How many s, p, d and f electrons does Se¹¹⁺ have?

Se¹¹⁺ (vanadium-like selenium) has 23 electrons and a fixed nucleus, with H = Σᵢ(−½∇ᵢ² − 34/rᵢ) + W (continuum, nonrelativistic, atomic units), where W sums 1/rᵢⱼ over 253 pairs. Let n count the electrons with orbital angular momentum l. Bound ⟨n⟩ in an exact ground state, of energy E.

Bounds are rounded outwards (lower ones down, upper ones up). The gap and percentages come from the printed numbers.

The Hartree–Fock determinant [Ar] 3d⁵ ⁶S gives E ≤ −2350.1. So for any number t, a lower bound L on H + tn gives, in the ground state, t⟨n⟩ ≥ L − E ≥ L + 2350.1. Smearing the 23 electrons to Gaussians of width s lowers their repulsion, and their difference from a screening charge (charges q shaped like exp(−r²/a²)) has a positive Coulomb energy. Dropping that square gives Onsager's inequality W ≥ Σᵢu(rᵢ) − D, with u(r) = maxₛ[Σq erf(r/√(a² + s²))/r − 1/(√(2π)s)] and D = ΣΣqq′/√(π(a² + a′²)). That leaves independent electrons, whose lowest levels we add up. At t = 0, (q, a) = (1.7, 0.044), (5.8, 0.13), (7, 0.33), (8.4, 0.56) gives D ≤ 715.89 (the unrounded sum of self-energies near 26.2, 103, 59.2, 50.3 and cross terms near 81.1, 40.3, 28.7, 129, 95.6, 102). At a few radii, with one term for each Gaussian and the smeared electron's self-energy last, adding the terms as rounded:

r | best s | u(r) | screened charge 34 − ru
0.02 | 0.031 | 34 + 49 + 24 + 17 − 13 = 111 | 31.8
0.05 | 0.038 | 26.4 + 46.2 + 23.6 + 16.8 − 10.5 = 102.5 | 28.9
0.1 | 0.055 | 16.2 + 39.6 + 22.9 + 16.7 − 7.3 = 88.1 | 25.2
0.2 | 0.090 | 8.5 + 26.9 + 20.7 + 16.0 − 4.4 = 67.7 | 20.5
0.5 | 0.20 | 3.40 + 11.56 + 13.06 + 12.86 − 1.99 = 38.89 | 14.6
1 | 0.42 | 1.70 + 5.79 + 6.94 + 8.04 − 0.95 = 21.52 | 12.5

Lower bounds on the filled levels of −½∇² − 34/r + u are 1s² −474.14, 2s² −72.32, 2p⁶ −66.98, 3s² −19.02, 3p⁶ −17.06, 3d⁵ −13.51, so E ≥ −1702.75 − 715.89 ≥ −2418.7. That gap, 68.6 or 2.9% of the upper bound's size, gets divided by t, so t can't be small, while a large t distorts the atom.

The term tn shifts every level of one l by t, so t > 0 bounds the count from below and t < 0 from above. Each time the screening is refitted and the levels are refilled. An l that the determinant leaves empty is only lowered. The table has the best t tried from a round series, and, if that gives information, a smaller and a larger one.

l | t | L | count
s | 30 | −2287.6 | ≥ 2.0
s | 70 | −2148.3 | ≥ 2.8
s | 150 | −1988.3 | ≥ 2.4
s | −10 | −2486.9 | ≤ 13.7
s | −20 | −2592.1 | ≤ 12.1
s | −50 | −3084.2 | ≤ 14.7
p | 20 | −2271.7 | ≥ 3.9
p | 50 | −2091.7 | ≥ 5.1
p | 100 | −1979.1 | ≥ 3.7
p | −10 | −2552.0 | ≤ 20.2
p | −20 | −2729.8 | ≤ 19.0
p | −50 | −3299.8 | ≤ 19.0
d | 1500 | −2383.4 | ≥ −0.1 (no information)
d | −20 | −2622.8 | ≤ 13.7
d | −50 | −3012.8 | ≤ 13.3
d | −100 | −3869.7 | ≤ 15.2
f | −7 | −2418.7 | ≤ 9.8
f | −15 | −2445.6 | ≤ 6.4
f | −30 | −2631.7 | ≤ 9.4

With the s levels lowered by 20, (q, a) = (1.9, 0.046), (6.8, 0.14), (8.7, 0.44), (5.3, 1.7) gives D ≤ 584.11 and, per electron, the lower bounds 1s² −501.63, 2s² −99.83, 2p⁶ −74.56, 3s² −44.15, 4s² −30.28, 5s² −25.41, 6s² −23.31, 3p⁵ −22.28, so H + tn ≥ −2007.98 − 584.11 ≥ −2592.1. Compared with t = 0, the filling has 2 more in 4s, 2 more in 5s and 2 more in 6s, with 1 fewer in 3p and 5 fewer in 3d. Hence the s count is ≤ (−2592.1 + 2350.1)/(−20) ≤ 12.1.

With the p levels lowered by 20, (q, a) = (1.8, 0.045), (6.1, 0.13), (6.8, 0.35), (8.2, 1) gives D ≤ 609.01 and, per electron, the lower bounds 1s² −479.95, 2p⁶ −93.30, 2s² −78.62, 3p⁶ −41.20, 4p⁶ −28.67, 5p −24.63, so H + tn ≥ −2120.79 − 609.01 ≥ −2729.8. Compared with t = 0, the filling has 6 more in 4p and 1 more in 5p, with 2 fewer in 3s and 5 fewer in 3d. Hence the p count is ≤ (−2729.8 + 2350.1)/(−20) ≤ 19.0.

With the f levels lowered by 15, (q, a) = (1.6, 0.043), (6.1, 0.13), (6.2, 0.35), (9, 0.87) gives D ≤ 601.59 and, per electron, the lower bounds 1s² −482.18, 2s² −79.18, 2p⁶ −74.07, 3s² −22.86, 4f¹¹ −21.01, so H + tn ≥ −1843.97 − 601.59 ≥ −2445.6. Compared with t = 0, the filling has 11 more in 4f, with 6 fewer in 3p and 5 fewer in 3d. Hence the f count is ≤ (−2445.6 + 2350.1)/(−15) ≤ 6.4.

Taking the best rows, and that each count lies between 0 and 23:

l | determinant | certified
s | 2 + 2 + 2 | 2.8 to 12.1
p | 6 + 6 | 5.1 to 19.0
d | 5 | 0.0 to 13.3
f | 0 | 0.0 to 6.4

The lower bounds account for 7.9 of the 23 electrons, or 34%. The table shows a positive mean count for s and p, and leaves that open for d and f.